N-representability conditions along a potential curve: starting from 9 electrons in 7 orbitals of the radical [CH2]ON(C)C=C with its N–C5–C6–H13 dihedral at 20°

We compare three geometries.
A. The radical C₄H₈NO (SMILES [CH2]ON(C)C=C, with its heavy atoms numbered from the left), turned about its C5–C6 bond so that the dihedral N–C5–C6–H13 is 20° (from 5°). Bond lengths in Å: C5–C6 1.33.
B. The radical C₄H₈NO, turned about its C5–C6 bond so that the dihedral N–C5–C6–H13 is 80° (from 5°). Bond lengths in Å: C5–C6 1.33.
C. The radical C₄H₈NO, turned about its C5–C6 bond so that the dihedral N–C5–C6–H13 is 85° (from 5°). Bond lengths in Å: C5–C6 1.33.

We keep 9 electrons in 7 atom-centred combinations of ROHF/6-31G orbitals of the doublet, and freeze the other 38. They are 1 = sp(C5→C6), 2 = sp(C6→C5), 3 = p(O), 4 = sp(N), 5 = p(C5), 6 = p(C6), 7 = p(C1).

H = Σ h_pq E_pq + ½ Σ (pq|rs)(E_pq E_rs − δ_qr E_ps), where E_pq = a_p†a_q + b_p†b_q, and a and b annihilate up and down electrons. Our bounds are for this finite model, defined by these rounded integrals, with h_pq = h_qp, (pq|rs) = (qp|rs) = (rs|pq) and all others zero. Repulsion integrals under 4 were replaced by their mean field. All energies are in millihartree. H leaves out the nuclear repulsion and the frozen electrons' energy, which change with the geometry, so only the gaps can be compared between geometries. Each integral is given at A/B/C.
h11 = −3193/−3182/−3170, h22 = −2961/−2969/−2968, h33 = −3069/−3073/−3074, h44 = −3095/−3123/−3114, h55 = −2925/−2897/−2878, h66 = −2598/−2622/−2634, h77 = −2148/−2153/−2153, h12 = −660/−660/−658, h13 = 7/6/6, h14 = 22/23/21, h15 = −19/−47/−41, h16 = 0/−28/−35, h17 = 2/3/2, h23 = 8/7/7, h24 = −11/−20/−21, h25 = 0/0/8, h26 = −19/−69/−69, h27 = 4/4/4, h34 = −35/−29/−29, h35 = −2/0/−4, h36 = 0/6/6, h37 = −113/−113/−113, h45 = −106/−124/−123, h46 = 0/6/6, h47 = 1/2/2, h56 = −112/−55/−25, h57 = 5/6/5, h67 = 12/16/16
(11|11) = 853/854/854, (11|22) = 553/553/553, (11|33) = 220/221/221, (11|44) = 302/308/307, (11|55) = 635/629/622, (11|66) = 404/401/402, (11|77) = 164/164/164, (22|22) = 831/830/830, (22|33) = 200/201/201, (22|44) = 228/232/231, (22|55) = 408/410/412, (22|66) = 610/594/585, (22|77) = 160/160/160, (33|33) = 792/794/795, (33|44) = 321/319/319, (33|55) = 215/217/217, (33|66) = 186/194/195, (33|77) = 323/323/323, (44|44) = 763/789/791, (44|55) = 320/331/328, (44|66) = 202/208/209, (44|77) = 220/220/221, (55|55) = 628/614/601, (55|66) = 330/329/332, (55|77) = 161/163/163, (66|66) = 596/565/547, (66|77) = 157/161/161, (77|77) = 591/592/593
(12|12) = 15/15/15, (15|15) = 79/76/74, (16|16) = 0/5/7, (26|26) = 73/70/68, (45|45) = 0/4/4, (56|56) = 6/5/5
(11|12) = 23/23/23, (11|13) = 0/4/4, (11|14) = 0/5/5, (11|16) = 0/5/5, (11|45) = −12/−18/−18, (11|46) = 4/0/0, (11|56) = −8/−11/−14, (22|12) = 23/23/23, (22|24) = −4/−4/−5, (22|25) = 0/−5/−4, (22|26) = 0/0/−5, (22|45) = −7/−12/−13, (22|46) = 9/8/6, (22|56) = −8/−12/−11, (33|15) = 0/5/4, (33|16) = 0/7/9, (33|26) = 0/15/16, (33|35) = 0/0/4, (33|36) = 0/5/5, (44|14) = 0/−8/−8, (44|15) = 9/16/15, (44|16) = 0/7/8, (44|25) = 0/4/0, (44|26) = 5/11/12, (44|46) = 7/8/7, (44|56) = −7/−7/−7, (55|15) = 0/5/4, (55|45) = −6/−11/−11, (55|56) = −13/−15/−17, (66|12) = 0/0/4, (66|26) = 0/−5/−6, (66|45) = −5/−8/−9, (66|46) = 7/6/5, (66|56) = −11/−11/−8, (77|15) = 5/8/7, (77|16) = 0/5/5, (77|26) = 6/12/12, (77|67) = 0/6/6
(12|56) = 6/4/0, (14|15) = −5/−6/−6, (15|16) = 6/4/0, (15|25) = 5/0/0, (15|26) = 24/16/13, (16|26) = 5/7/8, (25|26) = 6/0/0

We want one set of conditions that bounds the energy E of the lowest doublet well at all three geometries. Which are needed where? The variational 2-RDM (two-electron reduced density matrix) lower bound, or bootstrap, is a semidefinite program. Its unknowns are the one- and two-body moments (expectation values), and it minimizes ⟨H⟩ under conditions that the true state meets. The moments that it finds, the minimizer, need not be those of any state. They can be taken real, and averaged over spin rotations. For an open shell, averaging over rotations makes the program smaller but the bound weaker. We start with the sum rules ⟨N⟩ = 9, ⟨E_pq N⟩ = 9⟨E_pq⟩ and ⟨S²⟩ = ¾, and with ⟨O†O⟩ ≥ 0 for every O that removes two electrons (the P condition), adds two (Q) or moves one (G). At each step we try further conditions, going on to larger ones, up to a limit, if none gains much. We shortlist them by their results, and from that list keep the cheapest that lowers the largest gap at least three quarters as much as the best.

For orbital 1, say, α1 = a1†a1, β1 = b1†b1, α1′ = 1 − α1, n1 = E11, q1 = n1 − 1, and S1 is its spin. Numbers are computed in floating point unless they are called proved. Proved bounds are rounded outwards. Unproved energies and gains can be off by 1 in their last digit, as we round them so that they add up. Working uses the printed numbers, an expectation value given without working uses the unrounded moments, and a 0 may be a small number rounded.

The upper bounds come from trial states. Their main configurations are given as the number of electrons in each orbital, with their weights rounded down.
At A, the lowest doublet eigenvector is at −16414.067, with 1122111 30.7%, 2022111 12.3%, 0222111 11.9%, 1122021 8.7%, 1122201 5.7%, 2022021 5.4%.
At B, the lowest doublet eigenvector is at −16352.868, with 1122111 27.0%, 1122021 11.9%, 0222111 10.8%, 2022111 10.5%, 2022021 7.2%, 1121121 4.7%.
At C, the lowest doublet eigenvector is at −16287.131, with 1122111 24.8%, 1122021 13.7%, 0222111 10.0%, 2022111 9.5%, 2022021 8.2%, 1121121 5.9%.

Step 1. P, Q and G leave gaps of 1.736, 2.512 and 2.766.

We look at A. We show a few of the moments, rounded, in units of 10⁻⁵. We mostly pick ones that differ a lot from the trial state's, or that a test below depends on.
moment | meaning | trial state | minimizer
S1·S2 | spin correlation of sp(C5→C6) and sp(C6→C5) | −41012 | −41259
S2·S5 | spin correlation of sp(C6→C5) and p(C5) | −2097 | −2637
S2·S7 | spin correlation of sp(C6→C5) and p(C1) | −7 | 650
S5·S7 | spin correlation of p(C5) and p(C1) | 108 | 4267
S6·S7 | spin correlation of p(C6) and p(C1) | −95 | −4735
E54 | an electron from sp(N) to p(C5) | 31667 | 31798
E62² | a pair from sp(C6→C5) to p(C6) | −1207 | −1579
Against the trial state, the minimizer changes the terms of H that move no electrons by −3.86. Among the others, it saves most on moving an electron from sp(N) to p(C5) (−0.36), then a pair from sp(C6→C5) to p(C6) (−0.27), then a pair from sp(C5→C6) to p(C5) (−0.22).

To find the numbered tests, we scan thousands of simple inequalities at the minimizer, and pick a few that it breaks, favouring short ones with a large estimated gain.

(1) X = α1 + α2 + α5 − 1 takes integer values, so X(X − 1) ≥ 0.
⟨½X(X − 1)⟩ = ⟨1 − α1 − α2 − α5 + α1α2 + α1α5 + α2α5⟩ = 100000 − 51162 − 48862 − 49862 + 75 + 24806 + 24982 = −23, which is impossible. The trial state gives 22.9.

We look at B.
moment | meaning | trial state | minimizer
q1q6 | excess electrons in sp(C5→C6) times excess electrons in p(C6) | 6642 | 6983
S1·S6 | spin correlation of sp(C5→C6) and p(C6) | −2149 | −2913
S5·S7 | spin correlation of p(C5) and p(C1) | 260 | 5571
S6·S7 | spin correlation of p(C6) and p(C1) | −266 | −6346
E51² | a pair from sp(C5→C6) to p(C5) | −1238 | −1864
Against the trial state, the minimizer changes the terms of H that move no electrons by −4.19. Among the others, it saves most on moving a pair from sp(C5→C6) to p(C5) (−0.48), then an electron from p(C6) to p(C1) (−0.45), then a pair from sp(C6→C5) to p(C6) (−0.44).

Erdahl's T2 condition is ⟨O†O + OO†⟩ ≥ 0 for any sum O of products of a creator followed by two annihilators. The three-body terms cancel.
(2) This tests the amplitude for moving two electrons from sp(C5→C6) and sp(C6→C5) to p(C5) and p(C6) with the T2 operators u = b6†a1a2 and v = b1†a1a5, writing (u,v) for ⟨u†v + vu†⟩.
(u,u) = ⟨α1α2β6′ + α1′α2′β6⟩ = ⟨β6 + α1α2 − α1β6 − α2β6⟩ = 64456 + 72 − 35973 − 28573 = −18, which is already impossible
(v,v) = ⟨α1β1′α5 + α1′β1α5′⟩ = ⟨β1 − α1β1 + α1α5 − β1α5⟩ = 52057 − 24473 + 22582 − 20923 = 29243
(u,v) = ⟨−a5†b6†b1a2⟩ = −1211
For O = 20u + v, (O,O) = 400(−18) + 29243 + 40(−1211) = −26397, which is impossible. The trial state gives 20465.

We look at C.
moment | meaning | trial state | minimizer
S1·S2 | spin correlation of sp(C5→C6) and sp(C6→C5) | −40977 | −41265
S1·S6 | spin correlation of sp(C5→C6) and p(C6) | −1962 | −2845
S5·S7 | spin correlation of p(C5) and p(C1) | 340 | 5838
S6·S7 | spin correlation of p(C6) and p(C1) | −354 | −6795
E76 | an electron from p(C6) to p(C1) | −4540 | −5826
Against the trial state, the minimizer changes the terms of H that move no electrons by −4.37. Among the others, it saves most on moving an electron from p(C6) to p(C1) (−0.53), then a pair from sp(C6→C5) to p(C6) (−0.48), then a pair from sp(C5→C6) to p(C5) (−0.48).

(3) X = α1 + α2 + α6 − 1 takes integer values, so X(X − 1) ≥ 0.
⟨½X(X − 1)⟩ = ⟨1 − α1 − α2 − α6 + α1α2 + α1α6 + α2α6⟩ = 100000 − 52464 − 47537 − 68283 + 64 + 36275 + 31899 = −46, which is impossible. The trial state gives 24.4.

(4) This tests the spins and occupations of sp(C5→C6), sp(C6→C5) and p(C6) with the T2 operators u = b1†a1a2 and v = b6†a2a6.
(u,u) = ⟨α1β1′α2 + α1′β1α2′⟩ = ⟨β1 − α1β1 + α1α2 − β1α2⟩ = 52464 − 24872 + 64 − 27574 = 82
(v,v) = ⟨α2α6β6′ + α2′α6′β6⟩ = ⟨β6 + α2α6 − α2β6 − α6β6⟩ = 68283 + 31899 − 30187 − 39818 = 30177
(u,v) = ⟨a1†b6†b1a6⟩ = 1897
For O = 17u − v, (O,O) = 289(82) + 30177 − 34(1897) = −10623, which is impossible. The trial state gives 22315.

T1 is like T2, but for products of three annihilators. Braces limit O to some orbitals. Three sets in braces give the orbitals for each of O's three factors. Doublet or quartet limits O to that spin. We can ask that a few orbitals have a positive reduced density matrix, with only the electron numbers and spins that the other orbitals can complete. Its higher moments are new unknowns, shared with any other condition on those orbitals.
A condition's cost is its number of Lagrange multipliers: one for an equation or inequality, and r(r + 1)/2 for each spin block with r rows, which makes 3724 for P, Q and G. Its gain is the rise in the bound when we add it and solve again.
To search for good orbitals for a type of condition, we estimate the gains of many choices at one geometry, solve with up to three of the most promising, and list the best at that geometry. Other candidates may just take the orbitals of a numbered test. In all we solve with 18 conditions, and list 12.
condition | cost | gain at A | gain at B | gain at C | largest gap
(2) with any coefficients | 3 | 0.079 | 0.113 | 0.093 | 2.673
(1) for every choice of orbitals | 35 | 0.080 | 0.297 | 0.386 | 2.380
(3) for every choice of orbitals | 35 | 0.080 | 0.297 | 0.386 | 2.380
quartet T2 on {1,2,5} | 45 | 0.125 | 0.304 | 0.389 | 2.377
T2 on {1,6}†{1}{2,5} | 46 | 0.090 | 0.164 | 0.151 | 2.615
T2 on {1,6}†{2}{1,6} | 46 | 0.033 | 0.071 | 0.101 | 2.665
doublet T1 on {1}{1,2,5}{1,5,6} | 55 | 0.144 | 0.244 | 0.302 | 2.464
density matrix of {1,2,5} | 104 | 0.280 | 0.659 | 0.892 | 1.874
density matrix of {1,2,6} | 104 | 0.357 | 0.658 | 0.809 | 1.957
density matrices of {1,2,5} and {1,2,6} | 208 | 0.459 | 0.902 | 1.113 | 1.653
doublet T1 on {1,2,5,6} | 210 | 0.647 | 0.796 | 0.857 | 1.909
doublet T2 on {1,2,4,5,6}†{1,2}{1,2} | 210 | 0.039 | 0.061 | 0.055 | 2.711
We keep the density matrix of {1,2,5}, and the gaps become 1.456, 1.853 and 1.874.

Step 2. The largest gap is at C. The unit is now 10⁻⁴.
moment | meaning | trial state | minimizer
S3·S6 | spin correlation of p(O) and p(C6) | −5 | −40
S5·S7 | spin correlation of p(C5) and p(C1) | 34 | 389
S6·S7 | spin correlation of p(C6) and p(C1) | −35 | −461
E24 | an electron from sp(N) to sp(C6→C5) | 292 | 373
E76 | an electron from p(C6) to p(C1) | −454 | −553

T2′ extends T2 by letting each of its two squares add its own single annihilators, on any of the same orbitals, to O.
We solve with 25 conditions, and list 9.
condition | cost | gain at A | gain at B | gain at C | largest gap
doublet T2 on {4,7}†{1,2}{1,2} | 36 | 0.000 | 0.002 | 0.002 | 1.872
quartet T2 on {5,6,7} | 45 | 0.001 | 0.012 | 0.012 | 1.862
density matrix of {1,2,6} | 104 | 0.179 | 0.243 | 0.221 | 1.653
doublet T1 on {1,2,5,6} | 210 | 0.424 | 0.386 | 0.355 | 1.519
doublet T2 on {1,2,4,5,6}†{1,2}{1,2} | 210 | 0.023 | 0.011 | 0.003 | 1.871
T2 on {1,2,5}†{2}{1,4,6} | 216 | 0.090 | 0.100 | 0.069 | 1.805
T1 on {1,2,5,6} | 220 | 0.513 | 0.522 | 0.482 | 1.392
T2 on {1,2}†{1,5,6}{2,5,6} | 484 | 0.185 | 0.130 | 0.099 | 1.775
T2′ on {1,6}†{2,5}{1,2,6} | 520 | 0.321 | 0.316 | 0.278 | 1.596
We keep T1 on {1,2,5,6}, and the gaps become 0.943, 1.331 and 1.392.

Step 3. The largest gap is at C.
moment | meaning | trial state | minimizer
S2·S7 | spin correlation of sp(C6→C5) and p(C1) | −2 | 45
S5·S7 | spin correlation of p(C5) and p(C1) | 34 | 412
S6·S7 | spin correlation of p(C6) and p(C1) | −35 | −487
E54 | an electron from sp(N) to p(C5) | 4824 | 4838
E76 | an electron from p(C6) to p(C1) | −454 | −620

We solve with 28 conditions, and list 10.
condition | cost | gain at A | gain at B | gain at C | largest gap
density matrix of {1,2,6} | 104 | 0.052 | 0.104 | 0.126 | 1.266
quartet T2 on {1,2,4,5} | 300 | 0.100 | 0.166 | 0.169 | 1.223
doublet T1 on {1,2}{2,5,6}{1,4,5,6} | 435 | 0.241 | 0.300 | 0.313 | 1.079
T2 on {1,2,5,6}†{1,6}{2,6} | 484 | 0.050 | 0.038 | 0.023 | 1.369
T2 on {1,2,4,6}†{1,2}{2,5} | 484 | 0.036 | 0.064 | 0.055 | 1.337
doublet T2 on {2,4,5,6}†{1,2}{1,2,5} | 528 | 0.030 | 0.042 | 0.036 | 1.356
density matrix of {1,2,4,6} | 847 | 0.345 | 0.557 | 0.595 | 0.797
T1 on {1,2,4,5,6} | 875 | 0.366 | 0.494 | 0.510 | 0.882
T2′ on {2,4,6}†{2,6}{1,2,5,6} | 1201 | 0.144 | 0.210 | 0.227 | 1.165
T1 on {1,2}{2,4,5,6}{1,3,4,5,6} | 1264 | 0.485 | 0.678 | 0.694 | 0.698
We keep the density matrix of {1,2,4,6}, and the gaps become 0.598, 0.774 and 0.797.

Step 4. The largest gap is at C.
moment | meaning | trial state | minimizer
S4·S7 | spin correlation of sp(N) and p(C1) | 1 | 46
S5·S7 | spin correlation of p(C5) and p(C1) | 34 | 312
S6·S7 | spin correlation of p(C6) and p(C1) | −35 | −412
E54 | an electron from sp(N) to p(C5) | 4824 | 4833
E76 | an electron from p(C6) to p(C1) | −454 | −612

We solve with 12 conditions, and list 6.
condition | cost | gain at A | gain at B | gain at C | largest gap
doublet T2 on {7}†{1,5,6,7}{2,4,5,6} | 406 | 0.001 | 0.020 | 0.024 | 0.773
density matrices of {1,2,3}, {1,2,7}, {1,3,4} and {5,6,7} | 416 | 0.000 | 0.013 | 0.018 | 0.779
density matrix of {1,4,5,6} | 847 | 0.365 | 0.365 | 0.345 | 0.452
doublet T1 on {1,5,6}{1,2,5,6}{2,3,4,5,6} | 1275 | 0.189 | 0.208 | 0.211 | 0.586
doublet T1 on {1,5,6}{1,4,5,6}{2,4,5,6,7} | 1275 | 0.209 | 0.278 | 0.308 | 0.496
quartet T2 on {1,2,4,5,6} | 1275 | 0.125 | 0.094 | 0.080 | 0.717
We keep the density matrix of {1,4,5,6}, and the gaps become 0.233, 0.409 and 0.452.

Step 5. The largest gap is at C.
moment | meaning | trial state | minimizer
S4·S7 | spin correlation of sp(N) and p(C1) | 1 | 29
S5·S7 | spin correlation of p(C5) and p(C1) | 34 | 223
S6·S7 | spin correlation of p(C6) and p(C1) | −35 | −300
E54 | an electron from sp(N) to p(C5) | 4824 | 4828
E76 | an electron from p(C6) to p(C1) | −454 | −555

We solve with 24 conditions, and list 10.
condition | cost | gain at A | gain at B | gain at C | largest gap
doublet T2 on {7}†{1,5,6}{2,4,5,6,7} | 351 | 0.002 | 0.012 | 0.019 | 0.433
density matrices of {1,2,3}, {1,2,7}, {1,3,4} and {5,6,7} | 416 | 0.005 | 0.014 | 0.022 | 0.430
density matrix of {4,5,6,7} | 847 | 0.035 | 0.070 | 0.084 | 0.368
doublet T2 on {1,2,4,5,6,7}†{1,2}{1,2,5} | 1176 | 0.012 | 0.008 | 0.005 | 0.447
quartet T2 on {1,2,4,5,6} | 1275 | 0.029 | 0.040 | 0.049 | 0.403
quartet T2 on {2,4,5,6,7} | 1275 | 0.002 | 0.022 | 0.033 | 0.419
doublet T1 on {1,2,5,6}{1,2,5,6}{2,4,5,6,7} | 1378 | 0.063 | 0.103 | 0.114 | 0.338
T1 on {1,2,4,5,6,7} | 2695 | 0.092 | 0.174 | 0.202 | 0.250
T2′ on {2,5,6,7}†{1,2}{2,4,6,7} | 3034 | 0.006 | 0.021 | 0.023 | 0.429
doublet T2 on {1,2,6,7}†{1,2,6}{2,4,5,6} | 3240 | 0.014 | 0.016 | 0.017 | 0.435
We keep T1 on {1,2,4,5,6,7}, and the gaps become 0.141, 0.235 and 0.250.

The non-parallelity error, the largest gap less the smallest, has gone from 1.030 to 0.109. For comparison, P, Q and G would leave 0.346, 0.358 and 0.354 with all of T1 at a cost of 6958, or 0.011, 0.022 and 0.025 with all of T2′ at a cost of 74781.

For the member of the multiplet with Sz = S, which S₊ annihilates, instead of the average over rotations, P, Q and G alone would cost 10675 and leave an energy gap of 1.392 at A, 1.772 at B and 1.899 at C.

For the conditions that we kept, the Lagrange multipliers write H as a constant plus terms with nonnegative expectation values (a sum-of-squares certificate, too long to print). Rounding them and the trial states, checking in exact arithmetic and rounding the result outwards proves −16414.208 ≤ E(A) ≤ −16414.066, −16353.104 ≤ E(B) ≤ −16352.868 and −16287.382 ≤ E(C) ≤ −16287.131.
Evaluating the certificate in the trial state shows where the remaining gap at C is, rounded so as to add up: 0.007 in P, 0.029 in Q, 0.131 in G, 0.005 in the density matrix of {1,2,5}, 0.020 in the density matrix of {1,2,4,6}, 0.022 in the density matrix of {1,4,5,6} and 0.036 in T1 on {1,2,4,5,6,7}. The other condition has under 0.001.